Two bosons on a ring with a lattice of two wells

Two bosons (ħ = m = 1) move in the continuum on a ring of circumference 4, with −2 ≤ x ≤ 2, in the potential v(x) = −2 cos(πx). They have the Rydberg-dressed repulsion w(r) = 2/[1 + (r/2)⁶] along the chord r = (4/π)|sin(πΔx/4)|. E is the lowest level without flux. What does a flux Φ of half a quantum do?

Bounds, including those on w and one-particle levels, are rounded outwards (lower ones down, upper ones up). Tabulated gaps come from the printed numbers.

The lowest one-particle levels are:
Φ | orbital | free wavenumber | energy to first order in v | certified at least
0 | 1 | 0 | 0 + 0 | −0.380
0 | 2, 3 | ±(1/2)π | 1.234 + 0 ± 1.000 | 0.142, 2.121
½ | 1, 2 | ±(1/4)π | 0.308 + 0 ± 0 | −0.167, −0.167
Dropping w gives E ≥ −2 × 0.380 = −0.760, and w ≥ w(4/π) ≥ 1.875 raises that to 1.115.

A preliminary trial state gives E ≤ 1.2. Bazley's inequality w ≥ P[P(w + c)⁻¹P]⁻¹P − c holds for any projection P and shift c > 0. If P keeps the orbital products with energy under the cutoff 1.2 + c, all others stay at or above 1.2, and a finite matrix gives the bound. For the orbitals (1,1) alone, ⟨w⟩ ≈ 1.957 would become 1/0.20174 − 3 ≈ 1.957 at c = 3. The cutoff 4.2 keeps five states and gives 1.195. The final trial state's main configurations in the first eight orbitals have these uncertified weights.
orbitals | energy | in that matrix's lowest state | in the final trial state
(1,1) | −2 × 0.380 = −0.760 | 0.9985 | 0.9985
(2,2) | 2 × 0.142 = 0.284 | 0.0015 | 0.0015
all others | – | under 0.0005 | under 0.0005

Rayleigh–Ritz gives upper bounds, and gaps are relative to w's effect, 1.96.
c | cutoff | states | lower | upper | gap | time
3 | 4.2 | 5 | 1.19592 | 1.19607 | 0.0077% | 40 ms
10 | 11.2 | 17 | 1.1959561 | 1.1959613 | 0.00027% | 40 ms
30 | 31.2 | 46 | 1.1959570 | 1.1959574 | 2.0×10⁻⁵% | 50 ms
So 1.1959570 ≤ E ≤ 1.1959574. Even without w, the enclosures of the orbital energies would leave a gap of 3.1×10⁻⁷. The trial state has ⟨w⟩ ≈ 1.95 and largest natural occupations 1.997, 0.003, under 0.001, under 0.001.

The same method encloses the other state.
state | bound without w | main orbitals and weight | lower | upper | minus E
lowest level at Φ = ½ | −0.334 | degenerate | 1.5872560 | 1.5872565 | [0.3912986, 0.3912995]
The flux raises the ground state by between 0.3912986 and 0.3912995.

Other repulsions give:
w | ground state at Φ = 0 | at Φ = ½ | shift
0.2/[1 + (r/2)⁶] | [−0.56403, −0.56402] | [−0.14139, −0.14138] | [0.42263, 0.42265]
0.5/[1 + (r/2)⁶] | [−0.27052, −0.27051] | [0.14676, 0.14677] | [0.41727, 0.41729]
1/[1 + (r/2)⁶] | [0.21851, 0.21852] | [0.62697, 0.62698] | [0.40845, 0.40847]
3/[1 + (r/2)⁶] | [2.17256, 2.17257] | [2.54735, 2.54736] | [0.37478, 0.37480]